Sharing out the kinetic energy in He₃H₂⁷⁺ as a piece of the body-centred cubic lattice

Nuclei 1–5, of charges 2, 1, 2, 2, 1, are fixed at (0,2,0), (1,1,1), (2,0,0), (2,2,0) and (3,3,1), in units of 1.2/√3. An electron in ℝ³, at distances r₁, …, r₅ from them, has H = −½Δ − 2/r₁ − 1/r₂ − 2/r₃ − 2/r₄ − 1/r₅ in atomic units. How well do fragments of fewer than 5 nuclei bound its ground energy E from below?

Bounds are rounded outwards (lower ones down, upper ones up). Gaps, and the percentages of them closed, come from the printed bounds.

The point group Cs makes the sites within {1,3} equivalent. The distances are
site | to 1 | to 2 | to 3 | to 4 | to 5
1 | 0 | 1.2 | 1.96 | 1.39 | 2.30
2 | 1.2 | 0 | 1.2 | 1.2 | 1.96
4 | 1.39 | 1.2 | 1.39 | 0 | 1.2
5 | 2.30 | 1.96 | 2.30 | 1.2 | 0

If H is an average of Hamiltonians with charges on fewer sites, E is at least the average of their ground energies, since H's ground state is a trial state for each of these fragments. If each fragment's weight is shared among its images under Cs, it's enough to match the total charges 4 on {1,3}, 1 on {2}, 2 on {4} and 1 on {5}. Single atoms do best with charge 8 each and the weights 1/2, 1/8, 1/4 and 1/8, which gives E ≥ −32. For more sites, a search with linear programs picks weights, and charges in steps of 0.5. Beyond pairs it skips some sets of sites, favouring the most spread out. Pairs are certified in spheroidal coordinates, larger fragments by Birman–Schwinger.

With nearest-neighbour pairs:
−½Δ − 6/r₁ − 1.5/r₂ (sites 1.2 apart) ≥ −19.26, weight 2/3
−½Δ − 6/r₄ − 3/r₅ (sites 1.2 apart) ≥ −20.51, weight 1/3
The charges add up: (2/3)(6) = 4 on {1,3}; (2/3)(1.5) = 1 on {2}; (1/3)(6) = 2 on {4}; (1/3)(3) = 1 on {5}. So E ≥ −(2/3)(19.26) − (1/3)(20.51) ≥ −19.68.

With all pairs:
−½Δ − 4/r₁ − 4/r₃ (sites 1.96 apart) ≥ −10.09, weight 1/4
−½Δ − 4/r₁ − 4/r₄ (sites 1.39 apart) ≥ −11.16, weight 1/2
−½Δ − 4/r₂ − 4/r₅ (sites 1.96 apart) ≥ −10.09, weight 1/4
The charges add up: (1/4)(8) + (1/2)(4) = 4 on {1,3}; (1/4)(4) = 1 on {2}; (1/2)(4) = 2 on {4}; (1/4)(4) = 1 on {5}. So E ≥ −(1/4)(10.09) − (1/2)(11.16) − (1/4)(10.09) ≥ −10.63.

With triples:
−½Δ − 3/r₁ − 2.5/r₂ − 3/r₃ (sites 1.2, 1.96, 1.2 apart) ≥ −8.85, weight 1/30
−½Δ − 2.5/r₁ − 2.5/r₂ − 3/r₅ (sites 1.2, 2.30, 1.96 apart) ≥ −7.22, weight 1/6
−½Δ − 2.5/r₁ − 2.5/r₃ − 2.5/r₄ (sites 1.96, 1.39, 1.39 apart) ≥ −7.12, weight 5/12
−½Δ − 3/r₁ − 3/r₃ − 2.5/r₄ ≥ −8.32, weight 13/60
−½Δ − 3/r₂ − 2.5/r₄ − 3/r₅ (sites 1.2, 1.96, 1.2 apart) ≥ −8.85, weight 1/6
The charges add up: (1/30)(6) + (1/6)(2.5) + (5/12)(5) + (13/60)(6) = 4 on {1,3}; (1/30)(2.5) + (1/6)(2.5) + (1/6)(3) = 1 on {2}; (5/12)(2.5) + (13/60)(2.5) + (1/6)(2.5) = 2 on {4}; (1/6)(3) + (1/6)(3) = 1 on {5}. So E ≥ −(1/30)(8.85) − (1/6)(7.22) − (5/12)(7.12) − (13/60)(8.32) − (1/6)(8.85) ≥ −7.75.

With quadruples:
−½Δ − 1.5/r₁ − 1.5/r₂ − 1.5/r₃ − 2/r₄ (sites 1.2, 1.96, 1.39, 1.2, 1.2, 1.39 apart) ≥ −5.91, weight 1/8
−½Δ − 2/r₁ − 1.5/r₂ − 2/r₃ − 2/r₄ ≥ −6.87, weight 3/8
−½Δ − 2/r₁ − 2/r₂ − 2/r₄ − 2/r₅ (sites 1.2, 1.39, 2.30, 1.2, 1.96, 1.2 apart) ≥ −7.24, weight 1/8
−½Δ − 2.5/r₁ − 2.5/r₃ − 2/r₄ − 2/r₅ (sites 1.96, 1.39, 2.30, 1.39, 2.30, 1.2 apart) ≥ −7.58, weight 3/8
The charges add up: (1/8)(3) + (3/8)(4) + (1/8)(2) + (3/8)(5) = 4 on {1,3}; (1/8)(1.5) + (3/8)(1.5) + (1/8)(2) = 1 on {2}; (1/8)(2) + (3/8)(2) + (1/8)(2) + (3/8)(2) = 2 on {4}; (1/8)(2) + (3/8)(2) = 1 on {5}. So E ≥ −(1/8)(5.91) − (3/8)(6.87) − (1/8)(7.24) − (3/8)(7.58) ≥ −7.07.

All 5 nuclei together, with 10 Sturmian shells each, give −6.901 ≤ E ≤ −6.872 in 2.1 s. Gaps are measured from −6.872.
fragments | site sets tried | lower | gap/(−E) | previous gap closed | added time
atoms | 4 | −32 | 366% | – | –
nearest-neighbour pairs | 3 | −19.68 | 186% | 49% | 0.4 s
all pairs | 7 | −10.63 | 55% | 71% | 0.2 s
triples | 6 | −7.75 | 13% | 77% | 21 s
quadruples | 4 | −7.07 | 2.9% | 77% | 21 s

By weight, the chosen pairs are 1.68 apart, against 1.61 over all 10 pairs. Searching again without one pair and its equivalents takes −10.63 to −10.97 for {1,3}, −10.94 for {1,4} and −10.70 for {2,5}. The pair bound lets each fragment choose its own state, with these uncertified moments:
state | ⟨−½Δ⟩ | ⟨1/r⟩ at 1,3 | ⟨1/r⟩ at 2 | ⟨1/r⟩ at 4 | ⟨1/r⟩ at 5
{1,3}, charges 4, 4 | 7.76 | 2.23 | – | – | –
{1,4}, charges 4, 4 | 7.20 | 2.29 | – | 2.29 | –
{2,5}, charges 4, 4 | 7.76 | – | 2.23 | – | 2.23
all 5 | 2.0 | 0.948 | 1.08 | 1.66 | 0.663
On average they pay 7.48 of kinetic energy for 18.1 of attraction, where the real state pays 2.0 for 8.9.

The nuclei repel by at least 16.73, so the −10.63 from all pairs, unlike the atoms' bound, puts this geometry above −2, the energy of He⁺ and 4 distant bare nuclei.